Ising model on the fcc lattice, with J₁, J₂, J₃, J₄, J₅ and h

The infinite fcc lattice consists of the integer points (x, y, z) with x + y + z even, with metric R² = x² + y² + z². Each site has a spin σ = ±1, and H = Σ J σᵢσⱼ − Σ h σᵢ, counting each pair once, with couplings labelled by symmetry class.

class | R² | example | pairs per site
1 | 2 | (0,0,0) to (1,1,0) | 6
2 | 4 | (0,0,0) to (2,0,0) | 3
3 | 6 | (0,0,0) to (2,1,1) | 12
4 | 8 | (0,0,0) to (2,2,0) | 6
5 | 10 | (0,0,0) to (3,1,0) | 12

Bound the ground-state energy per site, E₀, for (J₁, J₂, J₃, J₄, J₅, h) = (−6, −3, 7, 6, −1, 9) and (3, 3, 2, 1, 1, 38).

With spatial averages M = ⟨σ⟩ and C = ⟨σᵢσⱼ⟩, the energy per site is E = 6J₁C₁ + 3J₂C₂ + 12J₃C₃ + 6J₄C₄ + 12J₅C₅ − hM. An inequality that holds in every state of a small cluster can be averaged over all the cluster's symmetry images. That makes it a linear constraint on these moments in any configuration, periodic or not. Below, a, b, c, … are the values on a cluster's sites, in order, and brackets give the classes of their pairs. Each step adds a constraint that the last optimum violates, and minimizes E again. The steps were picked from a wider search, with the final certificate known.

For (−6, −3, 7, 6, −1, 9), E = −9M − 36C₁ − 9C₂ + 84C₃ + 36C₄ − 12C₅. Term by term, E ≥ −186 at the moments (M, C₁, C₂, C₃, C₄, C₅) = (1, 1, 1, −1, −1, 1).
On the pair a (0,0,0), b (2,2,0) [in class 4], L₁ = ⟨(1−a)(1−b)⟩ = 1 − 2M + C₄ ≥ 0. It was −2 at the last optimum; now linear programming gives E ≥ −177 at (0, 1, 1, −1, −1, 1).
On the equilateral triangle a (1,2,−1), b (0,0,0), c (2,1,1) [all pairs in class 3], ⟨(a+b+c)²⟩ = 3 + 6C₃ ≥ 1, as the sum is odd, so L₂ = 1 + 3C₃ ≥ 0. It was −2; now E ≥ −121 at (0, 1, 1, −1/3, −1, 1).
On (0,0,0), (1,1,0), (2,2,0) [ab, bc in class 1; ac in 4], (a−b+c)² ≥ 1 gives L₃ = 1 − 2C₁ + C₄ ≥ 0. It was −2; now E ≥ −85 at (0, 0, 1, −1/3, −1, 1).
On (0,0,0), (3,1,0), (1,3,0) [bc in 4; ab, ac in 5], (b+c−a)² ≥ 1 gives L₄ = 1 + C₄ − 2C₅ ≥ 0. It was −2; now E ≥ −73 at (0, 0, 1, −1/3, −1, 0).
On (0,0,0), (2,0,0), (0,2,0) [ab, ac in 2; bc in 4], (b+c−a)² ≥ 1 gives L₅ = 1 − 2C₂ + C₄ ≥ 0. It was −2; now E ≥ −64 at (0, 0, 0, −1/3, −1, 0).
On (2,0,0), (0,2,0), (0,0,2) [all pairs in class 4], (a+b+c)² ≥ 1 gives L₆ = 1 + 3C₄ ≥ 0. It was −2; now E ≥ −62 at (1/3, 1/3, 1/3, −1/3, −1/3, 1/3).
On the regular tetrahedron a (0,0,0), b (2,2,0), c (2,0,2), d (0,2,2) [all pairs in class 4], ⟨(a+b+c+d−1)²⟩ = 5 − 8M + 12C₄ ≥ 1, so L₇ = 1 − 2M + 3C₄ ≥ 0. It was −2/3; now E ≥ −61 at (1/2, 1/2, 1/2, −1/3, 0, 1/2).
On (0,0,0), (2,0,0), (0,1,1) [ac in 1; ab in 2; bc in 3], (b+c−a)² ≥ 1 gives L₈ = 1 − C₁ − C₂ + C₃ ≥ 0. It was −1/3; now E ≥ −59 at (0, 1/3, 1/3, −1/3, −1/3, 1/3).
The certificate is E + 59 = 25L₂ + (27/2)L₃ + 6L₄ + L₆ + (9/2)L₇ + 9L₈, in which no term is negative. From above, a search of periodic cells suggests σ = −1 only where z ≡ 0, 1 mod 4 (4-site cell). Per cell 8 of 24, 4 of 12, 32 of 48, 16 of 24 and 16 of 48 pairs are antiparallel, which matches the optimum, so E₀ = −59.
Relative to the ordering energy (a uniformly random configuration’s energy minus this one’s), 59, the gap went 215%, 200%, 105%, 44%, 24%, 8.5%, 5.1%, 3.4%, 0, and dropping one constraint reopens it to 85% (L₂), 31% (L₃), 14% (L₄), 5.1% (L₇) or 3.4% (L₈). Dropping just L₆ costs nothing. For general couplings the multipliers are J₂ + 4J₃ on L₂, (3J₂ − 6J₁)/2 on L₃, −6J₅ on L₄, (2J₁ − J₂ + 4J₄ + 4J₅ − h)/2 on L₆, h/2 on L₇ and −3J₂ on L₈. Varying h alone, the proof holds for 0 ≤ h ≤ 11.

For (3, 3, 2, 1, 1, 38), E = −38M + 18C₁ + 9C₂ + 24C₃ + 6C₄ + 12C₅. With L₁ to L₈, E ≥ −79 at (1, −1, −1, −1/3, 1, −1).
On (0,0,0), (1,1,0) [in class 1], L₉ = ⟨(1−a)(1−b)⟩ = 1 − 2M + C₁ ≥ 0. It was −2; now E ≥ −49 at (0, −1, −1, −1/3, −1/3, −1).
On a (0,0,−2), b (0,−2,0), c (−2,0,0), d (1,1,0), e (1,0,1), f (0,1,1), add these lines, whose means follow the arrows:
  −(a + b + c + d + e + f) → −6M
  de + df + ef → 3C₁
  ad + be + cf → 3C₃
  ab + ac + bc → 3C₄
  ae + af + bd + bf + cd + ce → 6C₅
Over 2⁶ states the least sum is −3, so L₁₀ = 1 − 2M + C₁ + C₃ + C₄ + 2C₅ ≥ 0. It was −8/3; now E ≥ −35 at (1, 1, −1, −1/3, 1, −1/3).
On (0,0,0), (2,0,0) [in class 2], L₁₁ = ⟨(1−a)(1−b)⟩ = 1 − 2M + C₂ ≥ 0. It was −2; now E ≥ −33 at (0, −1, −1, −1/3, −1/3, 1/3).
On a (1,1,−2), b (0,0,0), c (2,0,0), d (0,2,0), e (2,2,0), f (1,0,1), g (0,1,1), k (2,1,1), l (1,2,1), add:
  −5(f + g + k + l) − 7(b + c + d + e) − 12a → −60M
  3(bf + bg + cf + ck + dg + dl + ek + el) + 2(fg + fk + gl + kl) → 32C₁
  4(bc + bd + ce + de) + 2(fl + gk) → 20C₂
  7(ab + ac + ad + ae) + 3(bk + bl + cg + cl + df + dk + ef + eg) → 52C₃
  4(be + cd) → 8C₄
  5(af + ag + ak + al) → 20C₅
Over 2⁹ states the least sum is −24, so L₁₂ = 6 − 15M + 8C₁ + 5C₂ + 13C₃ + 2C₄ + 5C₅ ≥ 0. It was −31/3; now E ≥ −217/13 at (19/26, 6/13, 6/13, −1/13, 6/13, −5/26).
On the sites of L₁₂, add:
  −3(b + c + d + e + f + g + k + l) − 6a → −30M
  bf + bg + cf + ck + dg + dl + ek + el + fg + fk + gl + kl → 12C₁
  bc + bd + ce + de + fl + gk → 6C₂
  2(ab + ac + ad + ae) + bk + bl + cg + cl + df + dk + ef + eg → 16C₃
  be + cd → 2C₄
  2(af + ag + ak + al) → 8C₅
Over 2⁹ states the least sum is −10, so L₁₃ = 5 − 15M + 6C₁ + 3C₂ + 8C₃ + C₄ + 4C₅ ≥ 0. It was −71/26; now E ≥ −1219/79 at (5/79, −69/79, −69/79, 139/237, −23/79, −35/237).
On the sites of L₁₂, add:
  −2(a + b + c + d + e + f + g + k + l) → −18M
  bf + bg + cf + ck + dg + dl + ek + el + fg + fk + gl + kl → 12C₁
  bc + bd + ce + de + fl + gk → 6C₂
  ab + ac + ad + ae + bk + bl + cg + cl + df + dk + ef + eg → 12C₃
  be + cd → 2C₄
  af + ag + ak + al → 4C₅
Over 2⁹ states the least sum is −6, so L₁₄ = 3 − 9M + 6C₁ + 3C₂ + 6C₃ + C₄ + 2C₅ ≥ 0. It was −592/237; now E ≥ −14 at (2/9, −1/54, 11/27, −17/54, −5/27, −1/54).
On a (0,0,0), b (1,1,0), c (2,2,0), d (1,0,1), e (0,1,1), f (2,1,1), g (1,2,1), k (2,0,2), l (1,1,2), m (0,2,2), add:
  −3(b + d + e + f + g + l) − 6(a + c + k + m) → −42M
  2(ab + ad + ae + bc + cf + cg + dk + em + fk + gm + kl + lm) + bd + be + bf + bg + de + df + dl + eg + el + fg + fl + gl → 36C₁
  bl + dg + ef → 3C₂
  2(af + ag + al + bk + bm + cd + ce + cl + dm + ek + fm + gk) → 24C₃
  4(ac + ak + am + ck + cm + km) → 24C₄
Over 2¹⁰ states the least sum is −15, so L₁₅ = 5 − 14M + 12C₁ + C₂ + 8C₃ + 8C₄ ≥ 0. It was −52/27; now E ≥ −3235/232 at (53/232, 41/464, 1/58, −83/464, −21/116, −63/464).
The certificate is E + 3235/232 = (53/116)L₇ + (135/116)L₁₀ + (675/928)L₁₂ + (2301/1856)L₁₃ + (999/1856)L₁₄ + (27/928)L₁₅. Take σ = −1 only where x + y − z ≡ 0 mod 3 (3-site cell). Per cell 6 of 18, 6 of 9, 18 of 36, 6 of 18 and 24 of 36 pairs are antiparallel, and the moments are (1/3, 1/3, −1/3, 0, 1/3, −1/3), so −3235/232 ≤ E₀ ≤ −35/3. The gap, (53/116)·(4/3) + (135/116)·(1/3) + (675/928)·1 + (999/1856)·(2/3) + (27/928)·(20/3) = 1585/696, comes from L₇ = 4/3, L₁₀ = 1/3, L₁₂ = 1, L₁₄ = 2/3 and L₁₅ = 20/3. The search did not close it.
Relative to the ordering energy, 35/3, the gap went 577%, 320%, 200%, 183%, 43%, 32%, 20%, 20%, and dropping one constraint widens it to 22% (L₇), 35% (L₁₀), 27% (L₁₂), 43% (L₁₃) or 24% (L₁₄). Dropping another loses only 0.48% (L₁₅) of that energy. The simpler choice of σ = −1 only where y ≡ 0 mod 2 (2-site cell, L1₀ order) has moments (0, −1/3, 1, −1/3, 1, −1/3), so the certificate's nonzero terms are L₇ = 4, L₁₀ = 2/3, L₁₂ = 13/3, L₁₃ = 3, L₁₄ = 7/3 and L₁₅ = 22/3, and it lies (53/116)·4 + (135/116)·(2/3) + (675/928)·(13/3) + (2301/1856)·3 + (999/1856)·(7/3) + (27/928)·(22/3) = 2539/232 above the lower bound.

The searches whose results were kept took 2 s.